Raising a lower bound with T1 and T2 operators, a few at a time: one O–H σ bond and two O–O σ bonds of trioxidane

Trioxidane (H₂O₃, SMILES OOO, with its heavy atoms numbered from the left). Bond lengths in Å: O1–O2, O2–O3 1.39; O1–H4 0.97. We keep 6 electrons in 6 localized RHF/cc-pVDZ orbitals, and freeze the other 20. Filled in the mean field: 1 = σ(O1–H4), 2 = σ(O1–O2), 3 = σ(O2–O3). Empty: 4 = σ*(O1–O2), 5 = σ*(O2–O3), 6 = σ*(O1–H4).

Let a_p and b_p remove an up and a down electron from orbital p, and E_pq = a_p†a_q + b_p†b_q. Then H = Σ h_pq E_pq + ½ Σ (pq|rs) (E_pq E_rs − δ_qr E_ps) is defined by these rounded integrals, with h_pq = h_qp and (pq|rs) = (qp|rs) = (rs|pq). Any others are set to zero. That can drop small repulsion integrals, apart from their mean field, which we add to h. With that and the rounding, this H is only a model of the active space. Energies are in millihartree.
h11 = −3470, h22 = −3698, h33 = −3227, h44 = −2824, h55 = −2346, h66 = −2112, h12 = −269, h13 = −1, h14 = −124, h15 = 3, h16 = −376, h23 = −172, h24 = −13, h25 = −22, h26 = 9, h34 = 93, h35 = −351, h36 = 7, h45 = 59, h46 = −41, h56 = 5
(11|11) = 876, (11|22) = 524, (11|33) = 274, (11|44) = 529, (11|55) = 275, (11|66) = 707, (22|22) = 787, (22|33) = 478, (22|44) = 722, (22|55) = 476, (22|66) = 443, (33|33) = 787, (33|44) = 476, (33|55) = 722, (33|66) = 251, (44|44) = 718, (44|55) = 482, (44|66) = 449, (55|55) = 718, (55|66) = 251, (66|66) = 661
(12|12) = 29, (14|14) = 31, (16|16) = 173, (23|23) = 20, (24|24) = 222, (25|25) = 19, (26|26) = 15, (34|34) = 19, (35|35) = 222, (45|45) = 23, (46|46) = 18
(11|12) = 11, (11|14) = 13, (11|15) = 4, (11|16) = 106, (11|24) = 155, (11|25) = −12, (11|26) = 18, (11|34) = −24, (11|35) = 41, (11|45) = −11, (11|46) = −5, (22|12) = 48, (22|13) = −4, (22|14) = 40, (22|16) = 114, (22|23) = 25, (22|24) = −15, (22|26) = −8, (22|34) = −32, (22|35) = 135, (22|36) = −3, (22|45) = −3, (33|12) = 16, (33|14) = 18, (33|15) = −3, (33|16) = 27, (33|23) = 25, (33|24) = −135, (33|25) = 32, (33|26) = −10, (33|35) = 15, (33|45) = −3, (33|46) = 7, (33|56) = −7, (44|12) = 32, (44|13) = −3, (44|14) = 28, (44|16) = 128, (44|23) = 14, (44|24) = −6, (44|25) = −7, (44|26) = −12, (44|34) = −22, (44|35) = 136, (44|45) = 6, (44|46) = −8, (55|12) = 15, (55|14) = 18, (55|16) = 29, (55|23) = 14, (55|24) = −136, (55|25) = 22, (55|26) = −10, (55|34) = 7, (55|35) = 6, (55|45) = 6, (55|46) = 6, (55|56) = −7, (66|12) = −3, (66|15) = 3, (66|16) = 21, (66|24) = 120, (66|25) = −9, (66|26) = 16, (66|34) = −19, (66|35) = 34, (66|45) = −8, (66|46) = −9
(12|14) = 29, (12|16) = 16, (12|24) = 7, (12|26) = 12, (12|35) = 5, (12|46) = 16, (14|16) = 8, (14|26) = 14, (14|35) = 7, (14|46) = 19, (16|23) = −3, (16|24) = 67, (16|25) = −4, (16|26) = −15, (16|34) = −8, (16|35) = 10, (16|45) = −4, (16|46) = −10, (23|24) = −20, (23|25) = 16, (23|34) = −16, (23|35) = 20, (23|45) = −16, (24|25) = −10, (24|34) = −7, (24|35) = −69, (24|45) = −14, (24|46) = −11, (24|56) = 3, (25|34) = −14, (25|35) = −7, (25|45) = −18, (26|35) = −3, (26|46) = 15, (34|35) = −10, (34|45) = 18, (35|36) = −4, (35|45) = 14, (35|56) = 3

E₀ is the lowest energy of this finite-basis H for 6 electrons with total spin 0. ⟨H⟩ is linear in the moments γ_pq = ⟨E_pq⟩ and Γ(pq|rs) = ⟨E_pq E_rs⟩ − δ_qr γ_ps, the spin-free one- and two-electron reduced density matrices (RDMs). As H is real, we can take the state to be real, with γ_pq = γ_qp and Γ(pq|rs) = Γ(rs|pq) = Γ(qp|sr). Minimizing ⟨H⟩ over all values of the moments that meet a chosen set of necessary conditions is a semidefinite program, and gives a lower bound (the variational 2-RDM method, or bootstrap).

Our operators are the excitations E_pq, the triplet excitations M_pq = √6 b_p†a_q, the singlet pairs S_pq = b_q a_p + b_p a_q, the triplet pairs T_pq = √6 a_q a_p, the hole pairs S† and T†, and c_p = √2 a_p and c†. The square roots only clear fractions. Averaging a state over all directions of its spin leaves γ and Γ unchanged, so we always do so, for trial states too. Then γ and Γ determine the averages of our operators' products, through ⟨a_p†a_q⟩ = γ_pq/2, ⟨a_p†b_r†b_s a_q⟩ = [2Γ(pq|rs) + Γ(ps|rq)]/6 and ⟨a_p†a_r†a_s a_q⟩ = [Γ(pq|rs) − Γ(ps|rq)]/6, and the same with a and b exchanged.

The N-representability conditions that we impose are:
- Sum rules, two for the number of electrons and one for the total spin: Σ γ_pp = 6, Σ_r Γ(pq|rr) = 5γ_pq and Σ_r Γ(pr|rq) = −γ_pq.
- The square O†O has ⟨O†O⟩ ≥ 0 for every real combination O of the operators in a chosen basis, so that their moment matrix ⟨A†B⟩ is positive semidefinite. It has a block for each type of operator, and the constant 1 counts as type E. Complete blocks give the P (S, T), Q (S†, T†) and G (E, M) conditions.

For a cubic operator O, the three-body terms cancel in the anticommutator {O†, O} = O†O + OO†, which we take as its square. So ⟨{O†, O}⟩ ≥ 0 is one more condition on the same moments (Erdahl). Cubic operators in the basis get blocks of their own, with entries ⟨{A†, B}⟩. The blocks Ec and Ma hold the products E_pq c_r (spin 1/2) and M_pq a_r (spin 3/2), and if complete they give the T2 condition. Sc and Ta hold S_pq c_r (spin 1/2) and T_pq a_r (spin 3/2), and give T1. Not all are independent, as S_pq c_r + S_qr c_p + S_rp c_q = 0.

This H is small enough to diagonalize, so we do that first. To make a trial state, we take the main kets of the exact lowest state, and optimize and round their amplitudes. This trial state, which we don't normalize, gives an upper bound. In its kets, pq creates the singlet pair a_p†b_q† + a_q†b_p†, and pp creates a_p†b_p†.
ψ = 1000|11 22 33⟩ − 127|11 22 55⟩ − 127|11 33 44⟩ − 82|22 33 66⟩ + 18|11 44 55⟩ + 17|11 24 35⟩ − 17|16 24 33⟩ − 13|12 33 66⟩ − 13|22 33 44⟩ − 12|11 23 45⟩ + 12|33 44 66⟩ − 11|11 23 44⟩ − 11|11 23 55⟩ − 11|12 33 44⟩ + 11|22 55 66⟩ + 10|12 33 46⟩ − 8|11 22 44⟩ − 8|11 33 55⟩ + 7|11 22 45⟩ + 7|11 33 45⟩ − 7|11 33 66⟩ − 7|16 22 33⟩ − 6|16 22 35⟩ − 4|14 22 35⟩ + 4|16 22 34⟩ + 3|11 24 33⟩ + 3|11 25 44⟩ − 3|11 34 55⟩ − 3|22 33 46⟩ + 2|11 22 56⟩ + 2|11 26 35⟩ + 2|12 44 55⟩ + 2|12 55 66⟩ + 2|14 22 33⟩ + 2|16 24 55⟩ + 2|16 25 33⟩ + 2|16 33 44⟩ + 2|22 44 55⟩ − 2|24 33 66⟩ + 2|26 33 44⟩ − 2|44 55 66⟩ − |11 26 33⟩ + |12 33 45⟩ + |12 35 44⟩ − |12 46 55⟩ + |13 22 45⟩ + |14 33 66⟩ + |16 22 44⟩ − |16 22 45⟩ + |16 22 55⟩ − |16 35 44⟩ + |22 35 44⟩ + |23 44 66⟩ + |23 45 66⟩ + |23 55 66⟩ − |24 35 66⟩ − |33 45 66⟩
Its energy is U ≈ −13418.739, and its correlation energy, counted from its first ket, is 85. The orbitals hold 1.98, 1.96, 1.96, 0.04, 0.04 and 0.02 electrons. By the gap we mean U minus the lower bound, and by a gain or loss a rise or fall of the lower bound. We also use E₀ to judge our progress and decide when to stop.

We start with every linear and quadratic operator in the basis. The bound is then −13422.01.

At each step we look for single operators or small groups that would rule out the current minimizer, and shortlist them, mainly by cheap estimates that use ψ. We try each candidate by solving again, and keep the one that raises the bound most per operator. Those that we show or work through are picked afterwards: the winner, and a sample that favours large gains and violations. Choices are made before rounding, and ties or very near ties are broken arbitrarily. Gains, losses and computed bounds follow from the rounded gaps, so a very small gain or loss shows as zero. Moments, matrix entries, weights and other diagnostics are each rounded from unrounded values, so they can disagree in the last digits, or show as zero when small. Numbers are computed in floating point unless they are called proved. Proved bounds are rounded outwards, and the windows between them come from the printed numbers, as do percentages. By the minimizer we mean the optimal moments, taken near their analytic centre if they aren't unique.

The dual solution is a certificate: it writes ⟨H⟩ as the bound plus nonnegative terms, such as weighted squares. A term's slack is its value in ψ, so the slacks add up to the gap and show where the bound, or ψ, falls short. In a tight certificate, an operator's square can therefore have a large weight only if the operator nearly annihilates ψ. A certificate's split into squares isn't unique, so squares that we quote in different places can come from different splits.

Step 1. The gap is 3.27. We try 49 candidates, and show 7.
Slack in each block or other part of the certificate, leaving out any that rounds to zero: E 1.78, M 0.85, S 0.25, S† 0.19, T 0.10, T† 0.10.
Terms with most slack, taking at most one from each block: the square of E33 + 0.99 E55 + 0.61 E22 − 3.21 + … with weight 602 has 0.44; the square of M35 − 0.89 M44 − 0.68 M22 + 0.65 M55 + … with weight 27 has 0.36; the square of S24 − 0.69 S35 − 0.61 S55 + 0.51 S16 + … with weight 14 has 0.13.
The off-diagonal moments that lower the minimizer's energy most, relative to ψ, are Γ(24|35) = 0.099 (0.090 in ψ; coefficient −138 in ⟨H⟩, counting every term with this moment), Γ(35|35) = −0.254 (−0.250 in ψ; coefficient 222 in ⟨H⟩), Γ(24|24) = −0.254 (−0.249 in ψ; coefficient 222 in ⟨H⟩) and Γ(16|24) = −0.094 (−0.086 in ψ; coefficient 134 in ⟨H⟩).
Gains from some candidates: E25c3 → 0.05; M32a3, M42a4 and M43a5 → 0.19; S14c6 → 0.01; S34c5 → 0.06; T12a4 and T12a6 → 0.07; T14a5, T34a6 and T35a6 → 0.07; T34a5 and T35a6 → 0.07.
A larger group can help where its members can't. So when progress is slow, we may also add many of a block's operators at once, and repeatedly drop those that the certificate needs least. Of the groups along the way that are small enough for one step (never over 14) and keep over 15% of the gain that the pruning starts with, we take the one that gains most per operator. Blocks that are hardly violated or lack fewer than four operators are left out. A dash means that the operators added gain too little to be worth pruning, or that pruning left no such group. In blocks Ec, Ma and Sc the pruning starts from only 64 of the missing operators.
block | lowest eigenvalue if complete | missing operators | gain from all | group left by pruning | its gain | per operator
Ec | −0.029 | 216 | 3.08 | E25c3, E33c4, E34c3 | 0.23 | 0.077
Ma | −0.022 | 90 | 2.32 | M12a6, M21a6, M22a4, M23a5, M32a5 | 0.78 | 0.16
Sc | −0.023 | 90 | 2.32 | S11c4, S12c4, S22c4, S22c6, S23c5, S25c3, S33c4, S66c4 | 0.43 | 0.054
Ta | −0.010 | 20 | 0.24 | T12a4, T12a6 | 0.07 | 0.035
We keep M12a6, M21a6, M22a4, M23a5 and M32a5.

Step 2. The gap is 2.488. We try 29 candidates, and show 5.
Gains from some candidates: E25c3 → 0.003; M11a4 → 0.067; M13a5 and M33a4 → 0.087; M41a2 → 0.078; S34c5 → 0.018.
We again add many operators at once and prune them. In blocks Ec, Ma and Sc the pruning starts from only 64 of the missing operators.
block | lowest eigenvalue if complete | missing operators | gain from all | group left by pruning | its gain | per operator
Ec | −0.020 | 216 | 2.294 | E11c4, E13c5, E14c1, E22c4, E24c2, E25c3, E33c4, E34c3, E54c5 | 0.113 | 0.013
Ma | −0.017 | 85 | 1.538 | M11a6, M21a4, M41a2, M61a2 | 0.410 | 0.103
Sc | −0.020 | 90 | 1.542 | S11c2, S11c6, S14c2, S14c6, S22c6, S25c3, S44c1, S44c2, S46c1, S66c1, S66c2 | 0.268 | 0.024
Ta | −0.0075 | 20 | 0.295 | T14a6, T34a5, T35a6 | 0.112 | 0.037
We keep M11a6, M21a4, M41a2 and M61a2.

Step 3. The gap is 2.078. We try 30 candidates, and show 12.
Terms with most slack: the square of E24 − 0.83 E33 − 0.82 E55 + 2.44 + … with weight 412 has 0.37; the square of M22a4 − 0.8 M21a6 + 0.24 M23a5 − 0.18 M12a6 + … with weight 97 has 0.25.
(a) The minimizer has Γ(25|52) = −0.0351 (−0.0340 in ψ; coefficient 19 in ⟨H⟩). For A = E25c3,
⟨{A†, A}⟩ = 2γ22 − Γ(22|33) + 2Γ(25|52) + Γ(33|55) = −0.0019
So O = A has ⟨{O†, O}⟩ = −0.0019, against 0.0020 in ψ.
Adding E25c3 gains 0.008.
(b) The minimizer has Γ(23|45) = 0.0026 (0.0006 in ψ; coefficient −32 in ⟨H⟩). For A = M23a5, B = M33a4 and C = M32a5,
⟨{A†, A}⟩ = 3γ22 − 2Γ(22|33) − 2Γ(22|55) − Γ(23|32) − Γ(25|52) + Γ(33|55) − Γ(35|53) = 0.001
⟨{A†, B}⟩ = −2Γ(23|45) − Γ(25|43) = −0.0074, ⟨{B†, B}⟩ = 3γ33 − 3Γ(33|33) − Γ(33|44) − 2Γ(34|43) = 0.013
⟨{A†, C}⟩ = −3Γ(23|23) = −0.007, ⟨{B†, C}⟩ = Γ(23|54) − Γ(24|53) = 0.048, ⟨{C†, C}⟩ = 3γ33 − 2Γ(22|33) + Γ(22|55) − Γ(23|32) − Γ(25|52) − 2Γ(33|55) − Γ(35|53) = 0.19
So O = A + B − 0.2C has ⟨{O†, O}⟩ = −0.010, against 0.0065 in ψ.
Adding M33a4 gains 0.068.
(c) The minimizer has γ44 = 0.0399 (0.0382 in ψ) and Γ(11|44) = 0.069 (0.072 in ψ). For A = T12a4,
⟨{A†, A}⟩ = 6 − 3γ11 − 3γ22 − 3γ44 + Γ(11|22) + Γ(11|44) − Γ(12|21) − Γ(14|41) + Γ(22|44) − Γ(24|42) = −0.0025
So O = A has ⟨{O†, O}⟩ = −0.0025, against 0.0024 in ψ.
Adding T12a4 gains 0.011.
Gains from other candidates: M13a5 → 0.044; M23a6 → 0.019; M32a6 → 0.022; M42a3 → 0.097; M54a5 → 0.108; S25c3, S34c5 and S44c2 → 0.077; S34c5 → 0.017; T12a4 and T12a6 → 0.033; T12a6 → 0.011.
We keep M54a5, which takes two electrons from σ*(O1–O2) and σ*(O2–O3) and puts one into σ*(O2–O3).

Step 4. The gap is 1.970. We try 30 candidates, and show 5.
Slack by part: E 1.04, M 0.20, S 0.16, S† 0.13, T 0.03, T† 0.09, Ma 0.32.
Off the diagonal, the energy is lowered most by Γ(25|33) = −0.019 (0.000 in ψ; coefficient 64 in ⟨H⟩), γ14 = 0.008 (0.004 in ψ; coefficient −248 in ⟨H⟩) and Γ(22|34) = 0.016 (0.000 in ψ; coefficient −64 in ⟨H⟩).
Gains from some candidates: E13c5 → 0.001; M24a5 → 0.016; M42a3 → 0.083; M64a6 → 0.078; S56c3 → 0.001.
We again add many operators at once and prune them. In blocks Ec, Ma and Sc the pruning starts from only 64 of the missing operators.
block | lowest eigenvalue if complete | missing operators | gain from all | group left by pruning | its gain | per operator
Ec | −0.019 | 216 | 1.776 | – | – | –
Ma | −0.015 | 80 | 1.020 | M13a5, M23a4, M42a3 | 0.198 | 0.066
Sc | −0.017 | 90 | 1.062 | S11c4, S11c6, S14c2, S22c4, S22c5, S22c6, S23c5, S25c3, S33c4, S34c2, S44c5 | 0.237 | 0.022
Ta | −0.0071 | 20 | 0.135 | – | – | –
We keep M42a3, which takes two electrons from σ(O1–O2) and σ(O2–O3) and puts one into σ*(O1–O2).

Step 5. The gap is 1.887. We try 31 candidates, and show 12.
(a) The minimizer has Γ(44|66) = 0.010 (0.003 in ψ) and Γ(14|62) = −0.0017 (−0.0004 in ψ; coefficient 28 in ⟨H⟩). For A = M21a6 and B = M64a6,
⟨{A†, A}⟩ = 3γ22 − 2Γ(11|22) + Γ(11|66) − Γ(12|21) − Γ(16|61) − 2Γ(22|66) − Γ(26|62) = 0.002
⟨{A†, B}⟩ = −Γ(12|64) − 2Γ(14|62) = 0.0060, ⟨{B†, B}⟩ = 3γ66 − Γ(44|66) − 2Γ(46|64) − 3Γ(66|66) = 0.002
So O = A − B has ⟨{O†, O}⟩ = −0.0080, against 0.0019 in ψ.
Adding M64a6 gains 0.071.
(b) The minimizer has Γ(15|51) = −0.029 (−0.035 in ψ; coefficient 0 in ⟨H⟩). For A = M13a5,
⟨{A†, A}⟩ = 3γ11 − 2Γ(11|33) − 2Γ(11|55) − Γ(13|31) − Γ(15|51) + Γ(33|55) − Γ(35|53) = −0.0034
So O = A has ⟨{O†, O}⟩ = −0.0034, against 0.0024 in ψ.
Adding M13a5 gains 0.040.
(c) The minimizer has γ55 = 0.0375 (0.0353 in ψ) and γ44 = 0.0396 (0.0382 in ψ). For A = S34c5,
⟨{A†, A}⟩ = 4 − 2γ33 − 2γ44 − 2γ55 + 2Γ(33|44) + Γ(33|55) + 2Γ(34|43) + Γ(44|55) = −0.0033
So O = A has ⟨{O†, O}⟩ = −0.0033, against 0.00082 in ψ.
Adding S34c5 gains 0.028.
Gains from other candidates: E13c5 → 0.001; M22a5 → 0.019; M23a4 → 0.071; M42a5 → 0.042; M44a6 → 0.049; M55a6 → 0.006; S34c5, S36c5 and S56c3 → 0.052; S56c3 → 0.002; T12a4 and T12a6 → 0.023.
We keep M64a6, which takes two electrons from σ*(O1–O2) and σ*(O1–H4) and puts one into σ*(O1–H4).

In tables, O combines the new operators, and perhaps some already in the basis, so that its square has a negative average at the minimizer.

Step 6. The gap is 1.816. We try 31 candidates, and show 6.
The minimizer has γ44 = 0.0396 (0.0382 in ψ). For A = T12a4 and B = T12a6,
⟨{A†, A}⟩ = 6 − 3γ11 − 3γ22 − 3γ44 + Γ(11|22) + Γ(11|44) − Γ(12|21) − Γ(14|41) + Γ(22|44) − Γ(24|42) = −0.0021
⟨{A†, B}⟩ = −3γ46 + Γ(11|46) − Γ(14|61) + Γ(22|46) − Γ(24|62) = −0.0017, ⟨{B†, B}⟩ = 6 − 3γ11 − 3γ22 − 3γ66 + Γ(11|22) + Γ(11|66) − Γ(12|21) − Γ(16|61) + Γ(22|66) − Γ(26|62) = −0.001
So O = A + 0.8B has ⟨{O†, O}⟩ = −0.0055, against 0.0025 in ψ.
Adding T12a4 and T12a6 gains 0.025, and separately they gain 0.009 and 0.012.
Other candidates:
add | O | ⟨{O†, O}⟩ | in ψ | gain
M13a5 | M13a5 | −0.0036 | 0.0024 | 0.040
M23a4 | M22a4 + 0.14 M23a4 + 0.13 M32a5 − 0.1 M12a6 + 0.03 M42a3 − 0.01 M41a2 | −0.00064 | 0.0020 | 0.068
M24a5 | M23a5 + 0.8 M54a5 − 0.7 M64a6 + 0.4 M22a4 − 0.14 M12a6 + 0.01 M24a5 | −0.00014 | 0.0029 | 0.019
M44a6 | M11a6 − 0.9 M64a6 − 0.8 M44a6 + 0.03 M61a2 | −0.0035 | 0.0089 | 0.055
S34c5 | S34c5 | −0.0030 | 0.00082 | 0.021
We keep M23a4, which takes two electrons from σ(O2–O3) and σ*(O1–O2) and puts one into σ(O1–O2).

Step 7. The gap is 1.748. We try 30 candidates, and show 7.
For A = M13a5 and B = M33a6,
⟨{A†, A}⟩ = 3γ11 − 2Γ(11|33) − 2Γ(11|55) − Γ(13|31) − Γ(15|51) + Γ(33|55) − Γ(35|53) = −0.004
⟨{A†, B}⟩ = −2Γ(13|65) − Γ(15|63) = −0.006, ⟨{B†, B}⟩ = 3γ33 − 3Γ(33|33) − Γ(33|66) − 2Γ(36|63) = 0.009
So O = A + 0.4B has ⟨{O†, O}⟩ = −0.0074, against 0.0039 in ψ.
Adding M13a5 and M33a6 gains 0.076, and separately they gain 0.049 and 0.008.
Other candidates:
add | O | ⟨{O†, O}⟩ | in ψ | gain
M13a5 | M13a5 | −0.0039 | 0.0024 | 0.049
M41a6 | M64a6 − 0.7 M41a6 + 0.1 M12a6 | −0.0031 | 0.0044 | 0.053
M42a5 | M23a5 + 0.4 M22a4 + 0.3 M54a5 + 0.07 M32a5 + 0.07 M42a5 − 0.04 M12a6 | −0.00046 | 0.0012 | 0.044
M44a6 | M11a6 − 0.9 M64a6 − 0.8 M44a6 + 0.03 M61a2 | −0.0035 | 0.0089 | 0.052
M65a6 | M64a6 − 0.6 M65a6 − 0.5 M54a5 + 0.1 M12a6 | −0.0028 | 0.0053 | 0.013
S34c5 | S34c5 | −0.0024 | 0.00082 | 0.013
We keep M41a6, which takes two electrons from σ(O1–H4) and σ*(O1–H4) and puts one into σ*(O1–O2). Since M41a6 takes an electron from the nearly empty σ*(O1–H4), and its adjoint puts an electron into the nearly full σ(O1–H4), both nearly annihilate ψ, and its square averages to only 0.0031 there. The new certificate has M41a6 in the square of M23a5 + 0.75 M21a6 − 0.34 M41a6 − 0.27 M22a4 + …, with weight 69, and its cross terms with M41a6 supply 70 of the coefficient 310 of Γ(11|24) in ⟨H⟩.

Step 8. The gap is 1.695. We try 30 candidates, and show 14.
(a) For A = M13a5,
⟨{A†, A}⟩ = 3γ11 − 2Γ(11|33) − 2Γ(11|55) − Γ(13|31) − Γ(15|51) + Γ(33|55) − Γ(35|53) = −0.0032
So O = A has ⟨{O†, O}⟩ = −0.0032, against 0.0024 in ψ.
Adding M13a5 gains 0.039.
(b) For A = M13a5 and B = M33a6,
⟨{A†, A}⟩ = 3γ11 − 2Γ(11|33) − 2Γ(11|55) − Γ(13|31) − Γ(15|51) + Γ(33|55) − Γ(35|53) = −0.0032
⟨{A†, B}⟩ = −2Γ(13|65) − Γ(15|63) = −0.005, ⟨{B†, B}⟩ = 3γ33 − 3Γ(33|33) − Γ(33|66) − 2Γ(36|63) = 0.008
So O = A + 0.4B has ⟨{O†, O}⟩ = −0.0059, against 0.0039 in ψ.
Adding M13a5 and M33a6 gains 0.057, and separately they gain 0.039 and 0.009.
(c) The minimizer has Γ(44|66) = 0.008 (0.003 in ψ). For A = M21a6, B = M64a6, C = M44a6 and D = M21a4,
⟨{A†, A}⟩ = 3γ22 − 2Γ(11|22) + Γ(11|66) − Γ(12|21) − Γ(16|61) − 2Γ(22|66) − Γ(26|62) = 0.00205
⟨{A†, B}⟩ = −Γ(12|64) − 2Γ(14|62) = 0.00263, ⟨{B†, B}⟩ = 3γ66 − Γ(44|66) − 2Γ(46|64) − 3Γ(66|66) = 0.0051
⟨{A†, C}⟩ = −Γ(12|44) − 2Γ(14|42) = 0.00136, ⟨{B†, C}⟩ = 3γ46 − 3Γ(44|46) − 3Γ(46|66) = −0.0025, ⟨{C†, C}⟩ = 3γ44 − 3Γ(44|44) − Γ(44|66) − 2Γ(46|64) = 0.0085
⟨{A†, D}⟩ = Γ(11|46) − Γ(14|61) − 2Γ(22|46) − Γ(24|62) = −0.0017, ⟨{B†, D}⟩ = Γ(12|66) + 2Γ(16|62) = −0.0003, ⟨{C†, D}⟩ = Γ(12|46) + 2Γ(16|42) = 0.0199, ⟨{D†, D}⟩ = 3γ22 − 2Γ(11|22) + Γ(11|44) − Γ(12|21) − Γ(14|41) − 2Γ(22|44) − Γ(24|42) = 0.134
So O = A − 0.7B − 0.5C + 0.1D has ⟨{O†, O}⟩ = −0.0011, against 0.0027 in ψ.
Adding M44a6 gains 0.053.
Gains from other candidates: M33a6 → 0.009; M42a5 → 0.047; M44a5 → 0.035; M51a2 → 0.021; M61a4 → 0.033; M62a6 → 0.023; M65a6 → 0.008; S34c5 → 0.010; T12a4 → 0.014; T15a6 and T34a5 → 0.049; T15a6, T34a5 and T35a6 → 0.070.
We keep M44a6, which takes two electrons from σ*(O1–O2) and σ*(O1–H4) and puts one into σ*(O1–O2). The new certificate has M44a6 in the square of M21a6 + 0.69 M23a5 + 0.37 M11a6 − 0.17 M44a6 + …, with weight 92, and its cross terms with M44a6 supply 23 of the coefficient 31 of Γ(14|41) in ⟨H⟩.

Step 9. The gap is 1.642. We try 48 candidates, and show 8.
(a) The minimizer has γ55 = 0.0372 (0.0353 in ψ) and γ44 = 0.0395 (0.0382 in ψ). For A = S34c5, B = S16c4 and C = S16c5,
⟨{A†, A}⟩ = 4 − 2γ33 − 2γ44 − 2γ55 + 2Γ(33|44) + Γ(33|55) + 2Γ(34|43) + Γ(44|55) = −0.0020
⟨{A†, B}⟩ = −Γ(13|65) − Γ(15|63) = −0.003, ⟨{B†, B}⟩ = 4 − 2γ11 − 2γ44 − 2γ66 + Γ(11|44) + 2Γ(11|66) + 2Γ(16|61) + Γ(44|66) = 0.01
⟨{A†, C}⟩ = 2Γ(13|64) + 2Γ(14|63) = −0.003, ⟨{B†, C}⟩ = −2γ45 + Γ(11|45) + Γ(45|66) = 0.001, ⟨{C†, C}⟩ = 4 − 2γ11 − 2γ55 − 2γ66 + Γ(11|55) + 2Γ(11|66) + 2Γ(16|61) + Γ(55|66) = 0.01
So O = A + 0.2B + 0.2C has ⟨{O†, O}⟩ = −0.0035, against 0.0017 in ψ.
Adding S16c4, S16c5 and S34c5 gains 0.016, and separately they gain 0.000, 0.000 and 0.009.
(b) The minimizer has Γ(55|55) = 0.0338 (0.0324 in ψ). For A = M23a5, B = M54a5, C = M22a4 and D = M42a5,
⟨{A†, A}⟩ = 3γ22 − 2Γ(22|33) − 2Γ(22|55) − Γ(23|32) − Γ(25|52) + Γ(33|55) − Γ(35|53) = 0.00120
⟨{A†, B}⟩ = −Γ(23|45) − 2Γ(25|43) = −0.00163, ⟨{B†, B}⟩ = 3γ55 − Γ(44|55) − 2Γ(45|54) − 3Γ(55|55) = 0.00476
⟨{A†, C}⟩ = Γ(23|45) − Γ(25|43) = 0.00045, ⟨{B†, C}⟩ = Γ(22|55) + 2Γ(25|52) = −0.00293, ⟨{C†, C}⟩ = 3γ22 − 3Γ(22|22) − Γ(22|44) − 2Γ(24|42) = 0.0073
⟨{A†, D}⟩ = −3Γ(23|24) = −0.0077, ⟨{B†, D}⟩ = −3Γ(24|54) = −0.0074, ⟨{C†, D}⟩ = −3Γ(24|54) = −0.0074, ⟨{D†, D}⟩ = 3γ44 − 2Γ(22|44) + Γ(22|55) − Γ(24|42) − Γ(25|52) − 2Γ(44|55) − Γ(45|54) = 0.191
So O = A + 0.6B + 0.2C + 0.07D has ⟨{O†, O}⟩ = −0.00024, against 0.0013 in ψ.
Adding M42a5 gains 0.049.
Gains from other candidates: M32a3, M33a4 and M43a5 → 0.070; M33a6 → 0.012; M44a5 → 0.030; M61a4 → 0.033; S34c5 → 0.009; T12a6, T23a4 and T23a5 → 0.047.
We keep M42a5, which takes two electrons from σ(O1–O2) and σ*(O2–O3) and puts one into σ*(O1–O2).

Step 10. The gap is 1.593. We try 48 candidates, and show 7.
add | O | ⟨{O†, O}⟩ | in ψ | gain
M11a2 | M41a6 − 0.9 M64a6 − 0.7 M11a2 − 0.1 M12a6 | −0.0016 | 0.0044 | 0.020
M11a4 | M22a4 + 0.5 M11a4 − 0.3 M41a6 + 0.1 M32a5 + 0.09 M23a4 + 0.02 M42a3 | −0.00092 | 0.0016 | 0.039
M33a4 | M33a4 − 0.5 M22a4 − 0.3 M32a5 + 0.3 M44a6 − 0.15 M23a4 − 0.04 M42a3 | −0.0026 | 0.0041 | 0.039
M41a3 | M23a5 − 0.06 M23a4 + 0.06 M32a5 + 0.02 M42a5 − 0.015 M42a3 + 0.005 M41a3 | −0.000057 | 0.00036 | 0.018
M44a5 | M54a5 + 0.8 M44a5 + 0.1 M23a4 − 0.1 M32a5 | −0.0042 | 0.0047 | 0.036
S16c4, S34c5 | S34c5 + 0.3 S16c4 | −0.0029 | 0.0016 | 0.011
T15a6, T34a5 | T34a5 − 0.5 T15a6 | −0.0046 | 0.00072 | 0.043
We keep M11a4, which takes two electrons from σ(O1–H4) and σ*(O1–O2) and puts one into σ(O1–H4). The new certificate has M11a4 in the square of M21a6 + 0.76 M23a5 + 0.68 M22a4 + 0.38 M11a4 − 0.3 M41a6 + …, with weight 54, and its cross terms with M11a4 supply 37 of the coefficient 38 of Γ(14|64) in ⟨H⟩.

Step 11. The gap is 1.554. We try 49 candidates, and show 10.
Terms with most slack: the square of E24 − 0.68 E33 − 0.67 E55 + 1.93 + … with weight 441 has 0.32; the square of M22a4 + 0.45 M23a5 − 0.34 M21a6 + 0.14 M21a4 + … with weight 146 has 0.09.
add | O | ⟨{O†, O}⟩ | in ψ | gain
M31a6 | M31a6 − 0.8 M11a4 + 0.5 M41a6 − 0.2 M12a6 | −0.0047 | 0.0069 | 0.014
M32a6 | M21a6 − 0.2 M41a6 + 0.1 M12a6 + 0.1 M32a6 | −0.00036 | 0.0015 | 0.036
M44a5 | M54a5 + 0.9 M44a5 + 0.1 M23a4 − 0.1 M32a5 | −0.0036 | 0.0058 | 0.028
M61a4 | M41a6 − M64a6 − 0.14 M12a6 + 0.1 M61a4 | −0.0015 | 0.0039 | 0.032
M61a6 | M61a6 − 0.7 M21a6 + 0.6 M64a6 + 0.4 M11a6 − 0.3 M44a6 | −0.0014 | 0.0023 | 0.031
S34c5 | S34c5 | −0.0018 | 0.00082 | 0.014
T12a4 | T12a4 | −0.0014 | 0.0024 | 0.004
T12a4, T15a6, T34a5 | T34a5 + 0.9 T12a4 − 0.7 T15a6 | −0.0084 | 0.0032 | 0.026
T12a6, T23a4, T23a5 | T12a6 − T23a4 − 0.7 T23a5 | −0.0087 | 0.0026 | 0.023
T35a6 | T35a6 | −0.0014 | 0.0024 | 0.004
We keep M32a6, which takes two electrons from σ(O1–O2) and σ*(O1–H4) and puts one into σ(O2–O3). Since M32a6 takes an electron from the nearly empty σ*(O1–H4), and its adjoint puts an electron into the nearly full σ(O1–O2), both nearly annihilate ψ, and its square averages to only 0.10 there.

Step 12. The gap is 1.518. We try 49 candidates, and show 7.
add | O | ⟨{O†, O}⟩ | in ψ | gain
M11a2 | M41a6 − M64a6 − 0.6 M11a2 − 0.2 M12a6 | −0.0014 | 0.0047 | 0.018
M41a4 | M64a6 − 0.6 M41a6 + 0.4 M11a6 − 0.2 M41a4 − 0.2 M44a6 + 0.15 M12a6 | −0.00017 | 0.0039 | 0.010
M44a5 | M54a5 + 0.9 M44a5 + 0.1 M23a4 − 0.1 M32a5 | −0.0040 | 0.0058 | 0.027
M61a4 | M41a6 − M64a6 − 0.14 M12a6 + 0.1 M61a4 | −0.0018 | 0.0039 | 0.032
S34c5 | S34c5 | −0.0017 | 0.00082 | 0.012
T12a4 | T12a4 | −0.0015 | 0.0024 | 0.004
T12a6, T23a4 | T12a6 − 0.7 T23a4 | −0.0038 | 0.0014 | 0.018
We keep M61a4, which takes two electrons from σ(O1–H4) and σ*(O1–O2) and puts one into σ*(O1–H4).

Step 13. The gap is 1.486. We try 50 candidates, and show 13.
(a) For A = M13a5,
⟨{A†, A}⟩ = 3γ11 − 2Γ(11|33) − 2Γ(11|55) − Γ(13|31) − Γ(15|51) + Γ(33|55) − Γ(35|53) = −0.0021
So O = A has ⟨{O†, O}⟩ = −0.0021, against 0.0024 in ψ.
Adding M13a5 gains 0.027.
(b) The minimizer has γ55 = 0.0371 (0.0353 in ψ) and γ44 = 0.0393 (0.0382 in ψ). For A = S34c5,
⟨{A†, A}⟩ = 4 − 2γ33 − 2γ44 − 2γ55 + 2Γ(33|44) + Γ(33|55) + 2Γ(34|43) + Γ(44|55) = −0.0020
So O = A has ⟨{O†, O}⟩ = −0.0020, against 0.00082 in ψ.
Adding S34c5 gains 0.016.
(c) The minimizer has Γ(34|54) = −0.0018 (0.0000 in ψ; coefficient 36 in ⟨H⟩) and Γ(44|55) = 0.0062 (0.0042 in ψ). For A = M43a5, B = M54a5, C = M33a4 and D = M32a5,
⟨{A†, A}⟩ = 3γ44 − 2Γ(33|44) + Γ(33|55) − Γ(34|43) − Γ(35|53) − 2Γ(44|55) − Γ(45|54) = 0.0061
⟨{A†, B}⟩ = −3Γ(34|54) = 0.0054, ⟨{B†, B}⟩ = 3γ55 − Γ(44|55) − 2Γ(45|54) − 3Γ(55|55) = 0.0053
⟨{A†, C}⟩ = −3Γ(34|54) = 0.0054, ⟨{B†, C}⟩ = Γ(33|55) + 2Γ(35|53) = 0.0066, ⟨{C†, C}⟩ = 3γ33 − 3Γ(33|33) − Γ(33|44) − 2Γ(34|43) = 0.0146
⟨{A†, D}⟩ = −3Γ(23|43) = −0.0013, ⟨{B†, D}⟩ = −Γ(23|54) − 2Γ(24|53) = 0.0232, ⟨{C†, D}⟩ = Γ(23|54) − Γ(24|53) = 0.046, ⟨{D†, D}⟩ = 3γ33 − 2Γ(22|33) + Γ(22|55) − Γ(23|32) − Γ(25|52) − 2Γ(33|55) − Γ(35|53) = 0.197
So O = A − 0.9B − 0.7C + 0.3D has ⟨{O†, O}⟩ = −0.0063, against 0.0075 in ψ.
Adding M33a4 and M43a5 gains 0.018, and separately they gain 0.000 and 0.018.
Gains from other candidates: M21a5 → 0.006; M22a5 → 0.008; M32a3, M42a4 and M43a4 → 0.091; M33a5 → 0.014; M33a6 → 0.005; M42a4 and M53a4 → 0.062; M43a5 → 0.018; M44a5 → 0.030; M61a6 → 0.026; T12a6, T23a4 and T23a5 → 0.024.
We keep M42a4 and M53a4.

Steps 14 to 20, showing only what we keep:
step | gap | add | O | ⟨{O†, O}⟩ | in ψ | gain
14 | 1.424 | M24a5 | M42a4 + 0.1 M42a5 + 0.1 M53a4 − 0.1 M61a4 − 0.02 M24a5 | −0.00082 | 0.0010 | 0.035
15 | 1.389 | M51a2 | (no short one found with round coefficients and a sizeable violation) | – | – | 0.024
16 | 1.365 | M14a6 | M41a6 − 0.8 M64a6 − 0.11 M12a6 + 0.07 M61a4 − 0.02 M14a6 | −0.00056 | 0.0028 | 0.026
17 | 1.339 | M61a6 | M64a6 − 0.8 M21a6 + 0.8 M61a6 + 0.3 M11a6 − 0.2 M11a4 − 0.2 M44a6 | −0.00040 | 0.0015 | 0.023
18 | 1.316 | M24a6 | M41a6 − 0.9 M61a6 + 0.05 M61a4 + 0.02 M24a6 − 0.01 M14a6 | −0.00084 | 0.00036 | 0.028
19 | 1.288 | M21a3 | M21a6 + 0.1 M12a6 + 0.1 M21a3 | −0.00041 | 0.0014 | 0.017
20 | 1.271 | M43a5 | M43a5 − 0.8 M54a5 + 0.1 M32a5 + 0.1 M53a4 + 0.01 M24a5 | −0.0013 | 0.0020 | 0.019

At steps 7, 10, 13, 17 and 19 we also tried adding many operators at once and pruning them, but got no better small group. With 28 operators added, the bound is −13419.991 and the gap is 1.252. We stop here, after trying two more steps and undoing them, because they gain little per operator. The first one's best candidate, M22a5, would gain only 0.014. Adding many operators at once and pruning them gives no better small group.

Gains from completing one block: Ec → 1.058; Ma → 0.302; Sc → 0.372; Ta → 0.033.
Completing every cubic block would leave a gap of 0.190.

To see which of the first 18 choices still matter, we take each out of the final basis in turn:
operators | gain when added | loss if removed now
M12a6, M21a6, M22a4, M23a5, M32a5 | 0.78 | 0.699
M11a6, M21a4, M41a2, M61a2 | 0.410 | 0.400
M54a5 | 0.108 | 0.133
M42a3 | 0.083 | 0.130
M64a6 | 0.071 | 0.060
M23a4 | 0.068 | 0.099
M41a6 | 0.053 | 0.104
M44a6 | 0.053 | 0.048
M42a5 | 0.049 | 0.022
M11a4 | 0.039 | 0.045
M32a6 | 0.036 | 0.035
M61a4 | 0.032 | 0.068
M42a4, M53a4 | 0.062 | 0.122
M24a5 | 0.035 | 0.013
M51a2 | 0.024 | 0.026
M14a6 | 0.026 | 0.039
M61a6 | 0.023 | 0.032
M24a6 | 0.028 | 0.031

A cheaper search takes the candidate with the highest score per operator at each step, without trying the others. Let −v be the lowest eigenvalue that the candidate's block would have at the minimizer, and s the average in ψ of that eigenvector's square. To offset the factors √6, we divide the violations in blocks Ma and Ta by 1.5 before comparing them. From the same start, each score picks up to 13 operators, and stops sooner if it finds no candidate that fits. These are its picks, and the gap after each:
By the violation v: S34c5 → 3.21; S36c5 → 3.19; S14c6 → 3.09; S44c2 → 2.938; E13c5 → 2.932; E15c3 → 2.888; S25c4 → 2.882; S45c3 and S55c2 → 2.509; S11c2 → 2.349; S25c3 → 2.328; S22c4 → 2.297; S13c5 → 2.289.
By the relative violation v/(v + s): T12a6 → 3.26; T23a5 → 3.26; S34c5 → 3.21; S14c6 → 3.09; T12a4 → 3.02; T23a4 → 2.987; S25c3 → 2.966; S22c4 → 2.847; S26c1 → 2.637; T13a5 → 2.631; T35a6 → 2.615; T13a6 → 2.601; T14a6 → 2.598.
By their product v²/(v + s): S34c5 → 3.21; S36c5 → 3.19; S14c6 → 3.09; S44c2 → 2.938; S16c3 and S25c3 → 2.920; S45c3 and S55c2 → 2.555; S56c3 → 2.534; E13c5 and E15c3 → 2.469; S22c4 → 2.428; S13c5 → 2.419.
The search above, which also added many operators at once and pruned them, left 1.748 after 13 operators.

The sum-of-squares certificate for the conditions that we chose, rounded to rational numbers and verified in exact arithmetic, proves E₀ ≥ −13419.992. These are some of its main squares:
weight | operator | slack
543 | E16 + 0.12 E24 − 0.1 E33 + 0.17 + … | 0.13
502 | E35 + 0.15 E22 + 0.15 E44 + 0.13 E53 + … | 0.20
481 | E24 − 0.35 E33 − 0.35 E55 + 0.98 + … | 0.30
352 | E33 + 0.98 E55 + 0.4 E22 − 2.79 + … | 0.12
136 | M22a4 + 0.28 M23a5 + 0.17 M21a4 − 0.13 M11a6 + … | 0.05
53 | M11a6 − 0.56 M42a4 + 0.41 M64a6 − 0.4 M43a5 + … | 0.03
The sum E22 + E44 counts the electrons in σ(O1–O2) and σ*(O1–O2) together, and that number fluctuates much less than its parts: its variance is 0.0028 in ψ, against 0.069 for E22 alone.
The sum E33 + E55 counts the electrons in σ(O2–O3) and σ*(O2–O3) together, and that number fluctuates much less than its parts: its variance is 0.0013 in ψ, against 0.066 for E33 alone.

With the trial state, we have proved −13419.992 ≤ E₀ ≤ −13418.739, a window of 1.253, or 1.5% of ψ's correlation energy. Our earlier diagonalization gave E₀ ≈ −13418.822, so the lower bound is off by 1.170 and the upper by 0.083.